The saturation field of the spin-1 Heisenberg bond-alternating diamond chain

Each cell n ∈ ℤ has spins aₙ, bₙ and cₙ of length 1 (ħ = 1), and

H = H₀ − h Sᶻ_total, with H₀ = Σₙ [−aₙ·bₙ − aₙ·cₙ + 0.5 (bₙ·aₙ₊₁ + cₙ·aₙ₊₁) + bₙ·cₙ].

Bracket h_sat, the least h at which the polarized state is a ground state.

Upper bounds are rounded up.

The polarized state has ⟨H₀⟩ = −2 × 1 + 2 × 0.5 × 1 + 1 = 0 per cell. A magnon (one spin lowered by a step) of momentum k costs an eigenvalue of h + T, where the Hermitian matrix T has

T_aa = 1, T_bb = −0.5, T_cc = −0.5, T_ab = −1 + 0.5 e^(−ik), T_ac = −1 + 0.5 e^(−ik), T_bc = 1.

With u = cos k, det(h + T) = (h − 1.5)(h² + 1.5h + 2u − 2). The largest root in h is the same at every k (a flat band). Below it a magnon lowers the energy, so h_sat ≥ h₁ = 1.5.

For each spin let ν = s − Sᶻ and β = S⁺/√(2s). Then, summing the quadratic form over sites, H = const + β†(h + T)β + V, with

V = Σₙ [−ν(aₙ)ν(bₙ) − ν(aₙ)ν(cₙ) + 0.5 [ν(bₙ)ν(aₙ₊₁) + ν(cₙ)ν(aₙ₊₁)] + ν(bₙ)ν(cₙ) + (h + 1) ν(aₙ)(ν(aₙ) − 1)/2 + (h − 0.5) ν(bₙ)(ν(bₙ) − 1)/2 + (h − 0.5) ν(cₙ)(ν(cₙ) − 1)/2].

Magnons attract through ν(aₙ)ν(bₙ) and ν(aₙ)ν(cₙ), so h₁ might not suffice.

From above, H is the sum of the translates of

K = −a₁·b₁ − a₁·c₁ + (1/2) (b₁·a₂ + c₁·a₂) + b₁·c₁ − h[(1/2) (aᶻ₁ + aᶻ₂) + bᶻ₁ + cᶻ₁],

whose polarized state lies below all its states with 1, 2, 3 and 4 magnons beyond h ≈ 2.433, 2.204, 1.332 and 0.970 respectively (no larger number needs more than the highest of these), so h_sat ≤ 2.433. Adding to K the best terms that cancel between translates gives 1.50001.

So 1.5 ≤ h_sat ≤ 1.50001, which is within 0.00001 of h₁. The upper bound comes from K with the best terms added, by a separate certificate that is not printed.

With coupling g on bₙ·cₙ, the cluster a₁…c₂ confirms each h₁ as h_sat to 0.00001:

g | h₁ | reached at
0.25 | (−3 + √73)/4 ≈ 1.3860 | k = π
0.5 | (−3 + √73)/4 ≈ 1.3860 | k = π
1.5 | 2.5 | every k
2 | 3.5 | every k
3 | 5.5 | every k